Two electrons in a tilted lattice of three wells, in one dimension

Two electrons (ħ = m = 1) move in the continuum between hard walls at x = ±3, in the potential v(x) = −2 cos(πx) + 0.2x. They have the softened Coulomb repulsion w(r) = 2/√(r² + 0.0625). E is the lowest singlet, and E′ the lowest triplet.

Bounds, including those on w, one-electron levels and Onsager's cost, are rounded outwards (lower ones down, upper ones up). Gaps come from the printed numbers.

The lowest one-electron levels are:
orbital | free wavenumber | energy to first order in v | certified at least
1 | (1/6)π | 0.137 + 0 | −0.466
2 | (1/3)π | 0.548 + 0 | −0.115
3 | (1/2)π | 1.234 − 1.000 | 0.403
4 | (2/3)π | 2.193 + 0 | 2.521
5 | (5/6)π | 3.427 + 0 | 3.610
Dropping w gives E ≥ −2 × 0.466 = −0.932, and w ≥ w(6) ≥ 0.333 raises that to −0.599.

Onsager: w is positive definite, so the two electrons with countercharges 0.3 and 0.3 at −2 and 1.5 have energy ≥ 0, self-terms included. In place of their repulsion, v gains 0.3w(|x + 2|) + 0.3w(|x − 1.5|), at a cost of ½(2 + 0.3² + 0.3²)w(0) + 0.09w(3.5) ≤ 8.772. The new levels give E ≥ 2 × 0.553 − 8.772 = −7.666, worse than dropping w.

A preliminary trial state gives E ≤ 0.35. Bazley's inequality w ≥ P[P(w + c)⁻¹P]⁻¹P − c holds for any projection P and shift c > 0. If P keeps the orbital products with energy under the cutoff 0.35 + c, all others stay at or above 0.35, and a finite matrix gives the bound. For the orbitals (1,1) alone, ⟨w⟩ ≈ 3.704 would become 1/0.16833 − 3 ≈ 2.941 at c = 3. The cutoff 3.35 keeps ten singlets and gives 0.348. The final trial state's main configurations in the first eight orbitals have these uncertified weights.
orbitals | energy | in that matrix's lowest state | in the final trial state
(1,3) | −0.466 + 0.403 = −0.063 | 0.3570 | 0.3582
(1,2) | −0.466 − 0.115 = −0.581 | 0.3222 | 0.3215
(1,1) | −2 × 0.466 = −0.932 | 0.1736 | 0.1723
(2,2) | −2 × 0.115 = −0.230 | 0.1308 | 0.1312
(2,3) | −0.115 + 0.403 = 0.288 | 0.0133 | 0.0133
(1,4) | −0.466 + 2.521 = 2.055 | 0.0024 | 0.0024
(1,5) | −0.466 + 3.610 = 3.144 | 0.0003 | 0.0003
all others | – | 0.0004 | 0.0008

Rayleigh–Ritz gives upper bounds, and gaps are relative to w's effect, 1.28.
c | cutoff | states | lower | upper | gap | time
3 | 3.35 | 10 | 0.3489 | 0.3518 | 0.23% | 30 ms
10 | 10.35 | 28 | 0.349354 | 0.349405 | 0.0040% | 30 ms
30 | 30.35 | 83 | 0.3493716 | 0.3493776 | 0.00047% | 40 ms
So 0.3493716 ≤ E ≤ 0.3493776. The trial state has ⟨w⟩ ≈ 0.737 and largest natural occupations 1.176, 0.814, 0.010, under 0.001.

The same method encloses the other state.
state | bound without w | main orbitals and weight | lower | upper | minus E
lowest triplet | −0.581 | (1,2), 63% | 0.3533055 | 0.3533124 | [0.0039279, 0.0039408]

Other repulsions give:
w | E | E′ − E
0.2/√(r² + 0.0625) | [−0.63592, −0.63587] | [0.16420, 0.16426]
0.5/√(r² + 0.0625) | [−0.38420, −0.38415] | [0.07056, 0.07062]
1/√(r² + 0.0625) | [−0.09159, −0.09155] | [0.02679, 0.02685]
3/√(r² + 0.0625) | [0.67613, 0.67614] | [0.00052, 0.00054]